Periodic minorants for the fluxonium potential φ² + 2 cos φ + 0.2 cos 2φ

A Josephson junction shunted by an inductor, at half a flux quantum, has H = 4n² + V in units of its charging energy, with V = φ² + 2 cos φ + 0.2 cos 2φ. Here n = −i d/dφ, and φ runs over the whole line. Bound the two lowest levels, E₀ and E₁.

Bounds, including those on π² and E₁ − E₀, are rounded outwards (lower ones down, upper ones up). Gaps come from the printed numbers.

Replacing the cosines by −2.2 leaves an oscillator of frequency 4, so E₀ ≥ −0.20 and E₁ ≥ 3.80. To do better, take a whole number M, put z = cos(φ/M), and keep the first J of the positive terms in φ² = M²[2(1 − z) + (1/3)(1 − z)² + (4/45)(1 − z)³ + …], for |φ| ≤ πM. Neumann cuts at ±πM only lower the levels, so in each parity the lesser of the inner level and the least V outside is a lower bound. With M = 2, V > 37 outside, as π² > 9.8, and J = 1 gives V ≥ 1.6z⁴ + 2.4z² − 8z + 6.2 inside. The inner problem's lowest even and odd states ψ have the sign of a factor G, so μₜ = ∫zᵗGψ dφ are moments of a positive measure (Handy and Bessis). Write (H − E)Gh(z) = GR, with primes for d/dz. Then ∫GRψ dφ = 0 is their recursion.
For E₀, with G = 1 and μ₀ = 1:
  R = (z² − 1)h″ + zh′ + (1.6z⁴ + 2.4z² − 8z + 6.2 − E)h
  1.6μₜ₊₄ + 2.4μₜ₊₂ − 8μₜ₊₁ + [0.2(5t² + 31) − E]μₜ − t(t − 1)μₜ₋₂ = 0
  μ₄ = −3.875 + 0.625E + 5μ₁ − 1.5μ₂
  μ₅ = −4.5μ₁ + 0.625Eμ₁ + 5μ₂ − 1.5μ₃
  μ₆ = (113 − 15E − 120μ₁ − 66μ₂ + 10Eμ₂ + 80μ₃)/16
At E = 2.88,
  h = −z⁴ + 3z² + 3z + 1.85
  h′ = −4z³ + 6z + 3
  h″ = −12z² + 6
  R = −1.6z⁸ + 2.4z⁶ + 12.8z⁵ − 9.16z⁴ − 16.8z³ + 14.4z² − 1.84z + 0.142
R is positive for −1 < z < 1, with minimum 0.025 at z ≈ 0.872. As h > 0 too, the local energy E + R/h exceeds E, and E₀ > 2.88 (Barta).
For E₁, with G = sin(φ/4) and μ₀ = 1:
  R = (z² − 1)h″ + (2z + 1)h′ + (1.6z⁴ + 2.4z² − 8z + 6.45 − E)h
  1.6μₜ₊₄ + 2.4μₜ₊₂ − 8μₜ₊₁ + [0.05(20t² + 20t + 129) − E]μₜ + tμₜ₋₁ − t(t − 1)μₜ₋₂ = 0
  μ₄ = (−129 + 20E + 160μ₁ − 48μ₂)/32
  μ₅ = (−20 − 169μ₁ + 20Eμ₁ + 160μ₂ − 48μ₃)/32
  μ₆ = (467 − 60E − 560μ₁ − 354μ₂ + 40Eμ₂ + 320μ₃)/64
At E = 5.1,
  h = −z⁴ + 6z³ + 30z² + 40z + 18.4
  h′ = −4z³ + 18z² + 60z + 40
  h″ = −12z² + 36z + 60
  R = −1.6z⁸ + 9.6z⁷ + 45.6z⁶ + 86.4z⁵ + 32.09z⁴ − 67.9z³ − 25.34z² + 10.8z + 4.84
R is positive for −1 < z < 1, with minimum 0.49 at z ≈ 0.558. Also h > 0, so E₁ > 5.1.

The table has the best bounds found for other M and J too, each with an exactly checked h. Diagonalization guides the choice of M, E and the highest moment, and the times leave out the lower orders run first. The gap is from E₀'s lower bound to its best upper bound, which is given below, relative to E₁ − E₀ ≈ 2.69.

M | J | highest moment in either parity | E₀ ≥ | E₁ ≥ | gap | seconds
2 | 1 | 12 | 2.96 | 5.31 | 0.052 | 0.2
2 | 2 | 12 | 3.076 | 5.689 | 0.0084 | 0.2
3 | 1 | 16 | 3.042 | 5.58 | 0.021 | 0.3
3 | 3 | 20 | 3.09809 | 5.7848 | 2.3×10⁻⁴ | 0.5
4 | 4 | 32 | 3.098699 | 5.787954 | 4.8×10⁻⁶ | 1
5 | 8 | 32 | 3.09871146 | 5.7880265 | 2.1×10⁻⁷ | 2

For M = 3 and J = 3 the potential is 6.4z⁶ − 9.6z⁴ + 7.2z³ + 9z² − 32.4z + 21.6. Moments up to z⁸, z¹², z¹⁶ and z²⁰ give E₀ ≥ 2.78, 3.075, 3.0976 and 3.09809.

From above, a Gaussian of variance v, and φ times it, have the energies
  1/v + v + 2 exp(−0.5v) + 0.2 exp(−2v)
  3/v + 3v + 2(1 − v) exp(−0.5v) + 0.2(1 − 4v) exp(−2v)

oscillator states of each parity | v | E₀ ≤ | E₁ ≤
1 | 1.5 | 3.122 | 5.98
4 | 1 | 3.0987136 | 5.788044
12 | 0.7 | 3.09871203 | 5.7880282
45 | 0.4 | 3.09871203 | 5.7880282

So the best bounds put the transition energy E₁ − E₀ in [2.68931447, 2.68931674].